Quantum bond vibrations in a C₁₈H₁₂ skeleton with one five-membered ring, one six-membered ring and two seven-membered rings

In a Su–Schrieffer–Heeger model without Coulomb terms, 18 π electrons in all, each of spin ½, move on 18 carbon atoms, bonded along 1–2–3–4–5–6–7–8–9–10–11–1, 3–8, 5–18–17–16–6, 7–12–13–14–15–16. The one-electron matrix h has −t on each of the 21 bonds, and each t is the coordinate of its own untruncated oscillator, with the potential (t − 1)²/κ and the quantum ω. In units of an unstrained bond's hopping, κ = 1 and ω = 0.2. Enclose the ground energy E, counted from the free oscillators' zero-point energy.

Bounds are rounded outwards (lower ones down, upper ones up), and both terms of a bond's energy are rounded so as to lower it. The tables' gaps come from the printed numbers.

At t = 1, det(x + h) = (x − 1)(x¹⁷ + x¹⁶ − 20x¹⁵ − 20x¹⁴ + 160x¹³ + 158x¹² − 660x¹¹ − 638x¹⁰ + 1498x⁹ + 1416x⁸ − 1823x⁷ − 1715x⁶ + 1030x⁵ + 1038x⁴ − 146x³ − 236x² − 33x + 1). The occupied Hückel levels are −2.525, −2.074, −1.768, −1.588, −1.394, −1.106, −1.000, −0.718, −0.026, which before rounding give −24.396. A Lewis structure that doubles 1–11, 2–3, 4–5, 6–16, 7–8, 9–10, 12–13, 14–15, 17–18, at t = 2, gives E ≤ −9·3 = −27.

At any geometry the electrons' energy is at least −tr|X|, with X = h − μ, and tr|X| ≤ tr(A + XA⁻¹X)/2 for every matrix A > 0. That is quadratic in the t's, so H lies above a set of softened harmonic oscillators. For μ = 0 and a diagonal A, each atom adds −A/2. A bond gains −ct², with c the mean of 1/A on its two atoms, and its ground energy is −c/(1 − κc) + (ω/2)(√(1 − κc) − 1).
A = 2.5, as in McClelland's bound, gives E ≥ −18·1.25 − 21(0.6667 + 0.0226) = −36.9753. Better, take A = 2.4 on the twelve atoms with two bonds and 2.8 on the six atoms with three bonds:
eight bonds of type 2–2: c = 5/12, 1 − κc = 7/12, energy −0.7143 − 0.0237
eight bonds of type 2–3: c = 65/168, 1 − κc = 103/168, energy −0.6311 − 0.0217
five bonds of type 3–3: c = 5/14, 1 − κc = 9/14, energy −0.5556 − 0.0199
So E ≥ −(12·2.4 + 6·2.8)/2 − 8·0.738 − 8·0.6528 − 5·0.5755 = −36.8039.

From above, relaxing the bonds to t = 1 + κp, with p the bond order, moves the levels to −3.89, −3.27, −2.84, −2.55, −2.28, −1.81, −1.56, −1.15, −0.26, at an elastic cost of 7.473. From the unrounded levels, that determinant gives E ≤ −31.752, and mixing in states with one phonon and one electron–hole pair gives E ≤ −31.929 (40 ms). The unrounded levels' HOMO–LUMO gap goes from 0.253 to 0.719. The tables give upper minus lower bound relative to the upper bound's gain over Hückel, here 7.533. The choice A = |X|, with μ at the Fermi level, makes the inequality exact at one geometry. At the relaxed one its diagonal is 2.15, 2.06, 2.42, 2.01, 2.42, 2.34, 2.35, 2.38, 1.99, 2.15, 2.06, 2.07, 2.12, 2.11, 2.08, 2.36, 2.11, 2.05. The first two rows are worked above, and the last bound is a separate certificate with a full matrix A.
A | E ≥ | gap
a number | −36.9753 | 67%
by number of bonds | −36.8039 | 65%
|X| with every t ≈ 1.58 | no bound: the oscillators are unstable | undefined
|X| at the relaxed geometry | no bound: the oscillators are unstable | undefined
optimized (30 ms) | −32.726 | 11%

The optimized A leaves frequencies of 0.31 to 0.80 times ω. Against the determinant it loses 0.974, 13% of that in the potential's minimum and 87% in zero-point energy, while the phonon admixture gains 0.177. Uncertified:
bonds | Hückel p | relaxed t | mean t in the lower bound
1–2 | 0.72 | 1.83 | 1.72
1–11 | 0.57 | 1.44 | 1.54
2–3 | 0.50 | 1.40 | 1.46
3–4 | 0.68 | 1.77 | 1.64
3–8 | 0.41 | 1.36 | 1.42
4–5 | 0.51 | 1.44 | 1.54
5–6 | 0.52 | 1.52 | 1.50
5–18 | 0.57 | 1.62 | 1.50
6–7 | 0.58 | 1.63 | 1.54
6–16 | 0.42 | 1.38 | 1.44
7–8 | 0.48 | 1.42 | 1.48
7–12 | 0.51 | 1.49 | 1.48
8–9 | 0.65 | 1.74 | 1.59
9–10 | 0.59 | 1.48 | 1.60
10–11 | 0.69 | 1.80 | 1.66
12–13 | 0.72 | 1.76 | 1.73
13–14 | 0.56 | 1.52 | 1.52
14–15 | 0.71 | 1.75 | 1.72
15–16 | 0.54 | 1.51 | 1.51
16–17 | 0.60 | 1.64 | 1.53
17–18 | 0.66 | 1.64 | 1.71

one change | range of relaxed t | E ≥, relaxed A | E ≥, optimized A | E ≤ | gap
ω = 0.03 | as above | unstable | −31.939 | −31.782 | 2.1%
ω = 0.3 | as above | unstable | −33.134 | −32.004 | 15%
ω = 0.5 | as above | unstable | −33.884 | −32.135 | 23%
ω = 1 | as above | unstable | −35.549 | −32.395 | 39%
κ = 0.1 | 1.04 to 1.07 | −25.282 | −25.272 | −25.151 | 16%
κ = 0.2 | 1.08 to 1.15 | −26.157 | −26.126 | −25.905 | 15%
κ = 0.3 | 1.12 to 1.22 | −27.023 | −26.969 | −26.657 | 14%
κ = 1.2 | 1.42 to 2.02 | unstable | −34.357 | −33.448 | 10%
κ = 1.5 | 1.49 to 2.31 | unstable | −36.808 | −35.743 | 9.4%